Inner projections for two electrons on a sphere

Two electrons on the surface of a sphere in ℝ³ have H = −½(∇₁² + ∇₂²) + V, with V = 10/r along the chord r, for unit radius. For a radius of 10 bohr the energy is E/100 hartree. E is the lowest level of symmetry ³Dᵉ, whose states are functions of r times x₁y₁ − x₂y₂.

Bounds are rounded outwards (lower ones down, upper ones up). Gaps come from the printed numbers.

Write the state as f(r) times the free state with orbital momenta 0 and 2. On f, H = 3 + K + V, and means ⟨…⟩ have the weight r³(4 − r²) on [0, 2]. Here Krᵏ = ¼k(k + 6) rᵏ − k(k + 2) rᵏ⁻², so Kr = −3/r + (7/4)r and Kr² = −8 + 4r². Its levels are 0, 4, 10, 18, … ⟨Krᵏ⟩ = 0 and ⟨r⟩ = 48/35 give ⟨r⁻¹⟩ = 4/5, ⟨r²⟩ = 2, ⟨r³⟩ = 64/21, ⟨r⁴⟩ = 24/5 and ⟨r⁵⟩ = 256/33.

Schwarz's inequality gives V ≥ |g⟩⟨g|/⟨g²/V⟩ for any g. Choosing g = (K − ε)f makes this weaker repulsion solvable: it lifts as many of K's levels above ε as the quadratic form G = ⟨fg⟩ + ⟨g²/V⟩ has negative directions. Try f = 1 + (10/3)r, with Kf = −10/r + (35/6)r and 1/V = r/10:
⟨f²⟩ = ⟨1 + (20/3)r + (100/9)r²⟩ = 1 + 64/7 + 200/9 = 2039/63
⟨f Kf⟩ = ⟨−10/r − 100/3 + (35/6)r + (175/9)r²⟩ = −8 − 100/3 + 8 + 350/9 = 50/9
⟨rf²⟩ = ⟨r + (20/3)r² + (100/9)r³⟩ = 48/35 + 40/3 + 6400/189 = 45896/945
⟨rf Kf⟩ = ⟨−10 − (100/3)r + (35/6)r² + (175/9)r³⟩ = −10 − 320/7 + 35/3 + 1600/27 = 2875/189
⟨r(Kf)²⟩ = ⟨100/r − (350/3)r + (1225/36)r³⟩ = 80 − 160 + 2800/27 = 640/27.
So G ≈ 7.9259 − 35.407ε + 4.8567ε², negative from 0.231 to 7.059. K's next level is 4, so this proves only E − 3 ≥ 4. This f has the exact cusp, so (K + V)f = 100/3 + (35/6)r, with mean 7.18686 and variance 1.26. Temple's bound would need a mean below the free level 4.

At ε = 6.998, two levels must be lifted:
f = 1 + 0.54r − 0.77r²
g = −1.62/r − 0.838 − 2.83392r + 2.30846r²
⟨fg⟩ ≈ −1.041
⟨g²/V⟩ ≈ 0.4132;
f = 1 + 0.2r + 4.1r²
g = −0.6/r − 39.798 − 1.0496r − 12.2918r²
⟨fg⟩ ≈ ⟨−0.6/r − 39.918 − 11.4692r − 175.6735r² − 6.76172r³ − 50.39638r⁴⟩ ≈ −669.9840
⟨g²/V⟩ ≈ ⟨0.036/r + 4.77576 + 158.514r + 9.829412r² + 97.94798r³ + 2.580295r⁴ + 15.10883r⁵⟩ ≈ 669.9555.
G ≈ [[−0.6278, 0.000896], [0.000896, −0.0285]] is negative definite, so E − 3 ≥ 6.998. Bazley's projection on 1, 2, 4, 8 and 16 of K's eigenfunctions gives 4.000, 6.99826, 6.99847, 6.998604 and 6.9986359.

Building f from the first n of 1, r, r², …, with Rayleigh–Ritz in the same, encloses E − 3. Gaps are relative to V's shift of this level, about 7.00.
n | lower | upper | gap | time
2 | 6.972 | 7.049 | 1.1% | 10 ms
3 | 6.99827 | 6.99908 | 0.012% | 10 ms
4 | 6.998641374 | 6.998641408 | 4.9×10⁻⁷% | 10 ms
So 9.998641374 ≤ E ≤ 9.998641408.